Entropy of the four-colouring problem on a two-dimensional net with coordination 4 and 6

The infinite net has sites A, B and C in each cell (x,y). The bonds are A–A(0,1), A–B(1,0), A–B(1,−1), A–C, A–C(0,−1), B–C, B–C(0,−1), C–C(0,1) and their translates, where a bare letter means cell 0. Each site has one of the colours a, b, c, d, and δᵢⱼ is 1 for equal colours and 0 otherwise. The Boltzmann weight has a factor (1 − δᵢⱼ) for each bond. Z sums these weights on a box of N sites with free boundaries. Bound p = lim (ln Z)/N, the entropy per site.

Bounds are rounded outwards (lower ones down, upper ones up). Gaps and percentages come from the printed numbers.

Label sublattices by x − y mod 3, and give the states a, b, c, d independent probabilities (0, 0, 1, 0) on A₀ and C₂; (1, 0, 0, 0) on A₁ and C₀; (0, 0, 0, 1) on A₂ and C₁; (0, 1/2, 1/2, 0) on B₀; (1/2, 1/2, 0, 0) on B₁; (0, 1/2, 0, 1/2) on B₂, which breaks no exclusion. No state has an entropy above p, so p ≥ 0.2310.

Order the sites by y, then x, then letter, and write the weight as a product of one factor W per site, which depends on that site and on a few earlier ones, its shield. Summing over the last site turns its W into a number R(shield), and so on backwards, so each site multiplies Z by between min R and max R. Moving a positive factor from some sites in one W to their translates in another leaves p unchanged, and can make R more even. Each site is numbered 0, and its shield 1, 2, … is the first k of its list, but always includes those before the semicolon, with which it interacts.
A: B(1,−1), C(0,−1), A(0,−1); C(1,−1), A(−1,0), C(−1,0), A(1,−1), B(2,−1), C(2,−1)
B: A(−1,0), C(0,−1); C(−1,0), A, C(1,−1), C(−2,0), A(−2,0), B(−1,0), A(1,−1)
C: B, A, C(0,−1); C(−1,0), C(1,−1), A(−1,0), A(1,−1), B(2,−1), C(2,−1)
Shield states are listed up to permuting the colours. States that break an exclusion within the shield cannot occur, and are left out.

With nothing moved, only the sites that interact with site 0 matter.
A: With the exclusion already obeyed on 1–3 and 2–3, W = (1 − δ₀₁)(1 − δ₀₂)(1 − δ₀₃), so R(aab) = 2, R(abc) = 1.
B: W = (1 − δ₀₁)(1 − δ₀₂), so R(aa) = 3, R(ab) = 2.
C: With the exclusion already obeyed on 1–3 and 2–3, W = (1 − δ₀₁)(1 − δ₀₂)(1 − δ₀₃), so R(aab) = 2, R(abc) = 1.
Hence 1 × 2 × 1 ≤ e^(3p) ≤ 2 × 3 × 2, and 0.231 ≤ p ≤ 0.829.

At k = 3, move factors from 1,2 of A to 0,3 of B.
A: With the exclusion already obeyed on 1–3 and 2–3, W = (1 − δ₀₁)(1 − δ₀₂)(1 − δ₀₃) · (1/2)^δ₁₂, and R = 2×1/2 = 1 always.
B: With the exclusion already obeyed on 1–3, W = (1 − δ₀₁)(1 − δ₀₂) · 2^δ₀₃, so R(aab) = 2 + 2 = 4, R(abb) = 2, R(abc) = 2 + 1 = 3.
C: With the exclusion already obeyed on 1–3 and 2–3, W = (1 − δ₀₁)(1 − δ₀₂)(1 − δ₀₃), so R(aab) = 2, R(abc) = 1.
Hence 1 × 2 × 1 ≤ e^(3p) ≤ 1 × 4 × 2, and 0.231 ≤ p ≤ 0.694.

At k = 4, move factors from 1,2 of A to 0,3 of B and 1,2 of C to 0,4 of B.
A: With the exclusion already obeyed on 1–3, 2–3 and 1–4, W = (1 − δ₀₁)(1 − δ₀₂)(1 − δ₀₃) · (1/2)^δ₁₂, and R = 2×1/2 = 1 always.
B: With the exclusion already obeyed on 1–3 and 2–4, W = (1 − δ₀₁)(1 − δ₀₂) · 2^(δ₀₃ + δ₀₄), so R(aabb) = 4 + 2 = 6, R(aabc) = R(abcc) = 2×2 + 1 = 5, R(abba) = 2, R(abbc) = R(abca) = 2 + 1 = 3, R(abcd) = 2×2 = 4.
C: With the exclusion already obeyed on 1–3 and 2–3, W = (1 − δ₀₁)(1 − δ₀₂)(1 − δ₀₃) · (1/2)^δ₁₂, and R = 2×1/2 = 1 always.
Hence 1 × 2 × 1 ≤ e^(3p) ≤ 1 × 6 × 1, and 0.231 ≤ p ≤ 0.598.

Next, arbitrary moved factors are optimized for each side separately, the lower one by a local search. The upper bound is then the Markov entropy decomposition, which replaces the entropy per site by that of a site given its shield. Gaps are relative to Δ ≈ 0.477, the midpoint of the best bounds.
k | shield states | p ≥ | p ≤ | gap/Δ | time
2 | 6 | 0.231 | 0.829 | 125% | 0.09 s
3 | 7 | 0.231 | 0.694 | 97% | 0.09 s
4 | 19 | 0.231 | 0.577 | 73% | 0.1 s
5 | 71 | 0.330 | 0.563 | 49% | 0.1 s
6 | 210 | 0.436 | 0.526 | 19% | 0.1 s
7 | 618 | 0.439 | 0.526 | 18% | 0.2 s
8 | 1,624 | 0.443 | 0.517 | 16% | 0.7 s
9 | 4,864 | 0.445 | 0.509 | 13% | 6 s

Adding C(−1,0) for A, C(−2,0) for B and A(−1,0) for C at k = 6 divides the gap by 2.6, while adding A(1,−1) for A, A(−2,0) for B and A(1,−1) for C at k = 7 removes 3.3% of it. The table's lower bounds first beat the product state's at k = 5. The Bethe approximation, 0.6191, lies 23% of Δ above the best upper bound. At k = 6, the upper bound is 0.829 with nothing moved, no better with one-site factors, 0.546 with pairs, 0.541 with triples and 0.526 with four-site factors, as with all factors.